Borromean windows of AABB and its parts, in exponential wells

Particles move in the three-dimensional continuum at zero total momentum, with H = Σkᵢpᵢ² + gΣxᵢⱼ v(rᵢⱼ), p = −i∇ and v(r) = −exp(−r). Here k = ħ²/2m is 1 for A and 1 for B, and x is 0 for AA, 1 for AB and 0.5 for BB. Like particles are bosons. For AAB, ABB and AABB, numbered as written, bound the critical g above which H has negative spectrum. Which can be bound while none of their parts is?

Bounds are rounded outwards (lower ones down, upper ones up), which can only narrow a proved window. The table's ratios come from the printed bounds, and are also rounded outwards.

Counting nodes at zero energy shows that p² + gv first binds at g₀ ∈ [1.4457, 1.4458]. So a pair binds at g₀(kᵢ + kⱼ)/x, which is in [2.891, 2.892] for AB and [5.782, 5.784] for BB.
If the kinetic energy T is at least Σaᵢⱼpᵢⱼ², with each pᵢⱼ conjugate to rᵢⱼ, then H ≥ 0 for g ≤ g₀ min(a/x). The naive shares (kᵢ + kⱼ)/(number of bodies − 1) drop each pair's overall motion, and Hall and Post's (kᵢ + kⱼ)(mᵢ + mⱼ)/Σm do not. Better still, take a simplex with squared edges Dᵢⱼ, put (Dⱼₗ − Dᵢₗ)/2Dᵢⱼ of each spectator's pₗ into pᵢⱼ, match T whenever pᵢ = −pⱼ and the rest vanish, and tune D until a is nearly proportional to x. Shares and their equations are exact rationals, used unrounded, and decimals of a/x are rounded down. In the other direction, a trial state has negative energy above g = ⟨T⟩/⟨−Σxv⟩.

AAB. For AB, the naive a/x = 1 gives 1.445, and Hall and Post's 4/3 gives 1.927. Edges D₁₂ = 38 and D₁₃ = 26 give p₁₂ = (p₁ − p₂)/2 and p₁₃ = (p₁ − p₃)/2 − (3/13)p₂. Matching needs
a₁₂ + (361/338) a₁₃ = 2
(1/4) a₁₂ + (725/676) a₁₃ = 2
so T = (4/363) p₁₂² + (676/363) (p₁₃² + p₂₃²). Now a/x ≥ 1.862, and nothing binds up to 2.691. A Gaussian with ⟨r²⟩ ≈ (22.1, 15.1) has ⟨T⟩ ≤ 0.5574 and ⟨Σxv⟩ ≤ −0.1366, so its energy is negative from g = 4.081.

ABB. For AB and BB, the naive a/x = (1, 2) gives 1.445, and Hall and Post's (4/3, 8/3) gives 1.927. Edges D₁₂ = 21 and D₂₃ = 26 give p₁₂ = (p₁ − p₂)/2 + (5/42)p₃ and p₂₃ = (p₂ − p₃)/2. Matching needs
(505/441) a₁₂ + (1/4) a₂₃ = 2
(338/441) a₁₂ + a₂₃ = 2
so T = (1323/841) (p₁₂² + p₁₃²) + (668/841) p₂₃². Now a/x ≥ (1.573, 1.588), and nothing binds up to 2.274. A Gaussian with ⟨r²⟩ ≈ (14.6, 17.9) has ⟨T⟩ ≤ 0.5862 and ⟨Σxv⟩ ≤ −0.1700, so its energy is negative from g = 3.449.

AABB. For AB and BB, the naive a/x = (2/3, 4/3) gives 0.963, and Hall and Post's (1, 2) gives 1.445. Edges D₁₂ = 79, D₁₃ = 64 and D₃₄ = 65 give p₁₂ = (p₁ − p₂)/2, p₁₃ = (p₁ − p₃)/2 − (15/128)p₂ + (1/128)p₄ and p₃₄ = (p₃ − p₄)/2. Matching needs
a₁₂ + 1.5237 a₁₃ ≈ 2
(1/4) a₁₂ + 1.4044 a₁₃ + (1/4) a₃₄ ≈ 2
1.0315 a₁₃ + a₃₄ ≈ 2
so T ≈ 0.009885 p₁₂² + 1.306 (p₁₃² + p₁₄² + p₂₃² + p₂₄²) + 0.6527 p₃₄². Now a/x ≥ (64/49, 1.305), and nothing binds up to 1.886. A Gaussian with ⟨r²⟩ ≈ (18.6, 15.0, 15.3) has ⟨T⟩ ≤ 0.8790 and ⟨Σxv⟩ ≤ −0.3075, so its energy is negative from g = 2.859.

Sums of correlated Gaussians (their number and time in brackets) give upper bounds. The last column is the critical g relative to the g at which one of the cluster's pairs first binds, so it is at most 1.
cluster | critical g ≥ | ≤, small basis | ≤, large basis | ratio
AAB | 2.691 | 2.911 (8, 0.1 s) | 2.872 (32, 1.2 s) | [0.930, 0.994]
ABB | 2.274 | 2.694 (8, 0.1 s) | 2.672 (32, 1.5 s) | [0.786, 0.925]
AABB | 1.886 | 2.358 (10, 0.4 s) | 2.348 (48, 13 s) | [0.652, 0.813]
AAB is bound with no bound part for 2.872 < g ≤ 2.891. ABB is bound with no bound part for 2.672 < g ≤ 2.891. AABB has negative spectrum before any pair does, but ABB is only excluded up to 2.274, so which of them binds first is undecided.